Choosing moments to bound the energy of a seven-site cluster with 13 bonds in the Hubbard model

The seven sites have one orbital each, and the 13 bonds are 1–2–…–7, 1–7, 2–5, 3–5, 3–6, 3–7, 4–7 and 5–7. The Hamiltonian is H = −t Σ hᵢⱼ + U Σ nᵢ↑nᵢ↓, where hᵢⱼ = Σσ (c†ᵢσ cⱼσ + h.c.) hops along a bond. Here t = −1 and U = 4, so energies are in units of |t|.

E₀ is the lowest energy of this finite lattice model with seven electrons. Which of 11 families of constraints raise a lower bound on it most?

Bounds are rounded outwards (lower ones down, upper ones up), and in the table of candidates, shares between 1.5% and 2% are rounded down. Unless stated otherwise, gaps and percentages come from the printed numbers.

The one-electron levels are −2.234, −1.767, −1, 0, 0.153, 0.825 and 4.023, so seven free electrons leave an open shell, with one in the orbital at 0, at a total of −10.00. With the interaction, the best determinant found gives E₀ ≤ −4.0411, and a Lanczos vector of spin 1/2 over 1225 determinants gives E₀ ≤ −4.6461. Their difference, 0.6050, serves as the correlation energy.

A ground state chosen with total Sᶻ = ½ makes the matrix ⟨A†B⟩ positive semidefinite for A, B in any list of operators, and has ⟨A†(Σnᵢ − 7)⟩ = ⟨A†(Sᶻ − ½)⟩ = 0, so the least ⟨H⟩ under these conditions is a lower bound. The first list has 1, cᵢσ, nᵢ, nᵢ↑nᵢ↓, cᵢ↑cᵢ↓, the spins Sᵢ and their adjoints. Averaging over the four permutations of the sites that preserve H leaves 165 unknown moments, and the bound is −8.8833. No state has the optimal moments found. They make site 2 empty, single and double with probabilities p₀ = 0.000, p₁ = 1.000 and p₂ = 0.000, for which Cauchy–Schwarz limits √(⟨h₁₂⟩² + ⟨h₂₃⟩² + ⟨h₂₅⟩²) to √(8p₁)(√p₀ + √p₂) = 0.00, yet they have √(1.319² + 0.750² + 0.750²) = 1.69.

At site 2 the equations of motion are
  [c₂↑, H] = c₁↑ + c₃↑ + c₅↑ + 4n₂↓c₂↑,
  [n₂↓c₂↑, H] = 4n₂↓c₂↑ + (n₂↓c₁↑ − S⁻₂c₁↓ + c†₁↓c₂↑c₂↓) + (n₂↓c₃↑ − S⁻₂c₃↓ + c†₃↓c₂↑c₂↓) + (n₂↓c₅↑ − S⁻₂c₅↓ + c†₅↓c₂↑c₂↓).
They suggest some of these 11 candidates, each taken together with adjoints, spin-rotated images and i ↔ j:
- Hubbard operators: nᵢ↓cᵢ↑ on the 7 sites
- bond hops: c†ᵢσ cⱼσ′ on the 13 bonds
- bond pairs: cᵢσ cⱼσ′ on the 13 bonds
- spin-dressed electrons: Sᶻᵢcⱼ↑ + S⁻ᵢcⱼ↓ on the 13 bonds
- charge-dressed electrons: nᵢcⱼ↑ on the 13 bonds
- electron triples: cᵢ↑cᵢ↓cⱼ↑ on the 13 bonds
- exchange operators: Sᵢ·Sⱼ on the 13 bonds
- distant spin dressings: Sᶻᵢcₖ↑ + S⁻ᵢcₖ↓ on the 8 pairs i, k two bonds apart
- distant charge dressings: nᵢcₖ↑ on the 8 pairs i, k two bonds apart
- two-site density matrices: ρ ⪰ 0 on the 13 bonds
- three-site density matrices: ρ ⪰ 0 on the 24 connected triples

Each round tries every candidate left. The table gives the share of the remaining gap that it closes, and the best is kept. A row ends when its family is kept. We stop after six rounds. Figures for sets whose bounds aren't printed use unrounded values.

candidate | round 1 | round 2 | round 3 | round 4 | round 5 | round 6
Hubbard operators | 69%
bond hops | 64% | 21% | 11% | 1% | 1.8% | 3%
bond pairs | 40% | 0.4% | <0.1% | 0% | 1% | 0.5%
spin-dressed electrons | 0% | 68%
charge-dressed electrons | 44% | 14% | 16% | 8% | 9%
electron triples | 0% | 0% | 1% | <0.1% | 0.4% | 0.2%
exchange operators | 0% | 0% | 0.1% | 1% | 1% | 1%
distant spin dressings | 0% | 21% | 52%
distant charge dressings | 9% | 4% | 3% | 3% | 4% | 11%
two-site density matrices | 28% | 10% | 0.4% | 0.2% | 0% | 0%
three-site density matrices | 58% | 44% | 32% | 9%

round | added | moments | largest block | seconds for the kept set | E₀ ≥ | gap/correlation energy
1 | Hubbard operators | 233 | 14 | 0.06 | −5.9494 | 215%
2 | spin-dressed electrons | 644 | 23 | 0.4 | −5.0683 | 70%
3 | distant spin dressings | 1071 | 32 | 1.9 | −4.8487 | 33%
4 | three-site density matrices | 2323 | 32 | 9.9 | −4.8314 | 31%
5 | charge-dressed electrons | 2745 | 45 | 14 | −4.8141 | 28%
6 | distant charge dressings | 3008 | 49 | 19 | −4.7958 | 25%

The spin-dressed electrons work together with the Hubbard operators: they raise the bound by under 0.001 in round 1, but by 0.8811 in round 2. Once the Hubbard operators are in, the gain from bond hops falls from 2.696 to 0.278. Leaving one family out of the final set multiplies its gap by 3.6 (Hubbard operators), 3.3 (spin-dressed electrons), 1.59 (distant spin dressings), 1.10 (three-site density matrices), 1.18 (charge-dressed electrons) and 1.12 (distant charge dressings).

Here are some uncertified moments of the optima found, beside the symmetry-averaged trial state's. Spin correlations are left out where the energy needn't fix them yet.

moment | round 1 | round 2 | round 6 | trial state
⟨n₁⟩ | 0.967 | 0.949 | 0.935 | 0.971
⟨n₂⟩ | 0.970 | 0.970 | 0.951 | 0.957
⟨n₃⟩ | 1.024 | 1.022 | 1.020 | 0.963
⟨n₄⟩ | 1.003 | 1.015 | 1.033 | 1.056
⟨n₇⟩ | 1.010 | 1.006 | 1.007 | 1.034
⟨n₁↑n₁↓⟩ | 0.064 | 0.073 | 0.076 | 0.091
⟨n₂↑n₂↓⟩ | 0.078 | 0.091 | 0.092 | 0.102
⟨n₃↑n₃↓⟩ | 0.094 | 0.119 | 0.114 | 0.070
⟨n₄↑n₄↓⟩ | 0.066 | 0.083 | 0.099 | 0.117
⟨n₇↑n₇↓⟩ | 0.095 | 0.111 | 0.114 | 0.130
⟨h₁₂⟩ | −0.937 | −0.999 | −1.063 | −1.234
⟨h₁₇⟩ | −0.872 | −0.871 | −0.839 | −0.591
⟨h₂₃⟩ | −0.676 | −0.629 | −0.611 | −0.558
⟨h₃₄⟩ | −0.593 | −0.560 | −0.539 | −0.601
⟨h₃₅⟩ | −0.558 | −0.522 | −0.488 | −0.074
⟨S₁·S₂⟩ | – | −0.367 | −0.342 | −0.405
⟨S₁·S₇⟩ | – | −0.258 | −0.194 | −0.036
⟨S₂·S₃⟩ | – | −0.145 | −0.083 | −0.068
⟨S₃·S₄⟩ | – | −0.194 | −0.177 | −0.276

The mean occupations per one-electron orbital, each rounded on its own, are:

level | round 1 | round 2 | round 6 | trial state
−2.234 | 1.883 | 1.825 | 1.791 | 1.809
−1.767 | 1.823 | 1.818 | 1.770 | 1.805
−1.000 | 1.303 | 1.284 | 1.264 | 1.000
0.000 | 0.832 | 0.843 | 0.992 | 1.000
0.153 | 0.712 | 0.776 | 0.773 | 1.009
0.825 | 0.422 | 0.360 | 0.314 | 0.271
4.023 | 0.025 | 0.093 | 0.096 | 0.106

With the multipliers checked in interval arithmetic, the families kept give −4.7958 ≤ E₀ ≤ −4.6461. For other values of U, here is the bracket with the first list and Hubbard operators, and the share of it that one more family closes. Families that would need 1800 moments or more in the original model are left out.

U | −8 | −2 | 1 | 2 | 8 | 16
E₀ ≤ | −29.223 | −13.992 | −8.299 | −6.805 | −2.821 | −1.566
E₀ ≥ | −30.632 | −14.423 | −8.429 | −7.320 | −4.295 | −2.659
bond hops | 13% | 27% | 38% | 32% | 20% | 22%
bond pairs | 0% | 0% | <0.1% | 4% | 0.5% | 2%
spin-dressed electrons | 10% | 20% | 71% | 73% | 74% | 84%
charge-dressed electrons | 28% | 32% | 42% | 26% | 12% | 12%
electron triples | 0% | 0% | 0% | 0% | 0% | 2%
exchange operators | 0% | 0% | 0% | 0% | 0% | 0%
distant spin dressings | 9% | 20% | 55% | 38% | 14% | 7%
distant charge dressings | 16% | 21% | 19% | 10% | 1% | 0.4%
two-site density matrices | 13% | 14% | 10% | 8% | 14% | 19%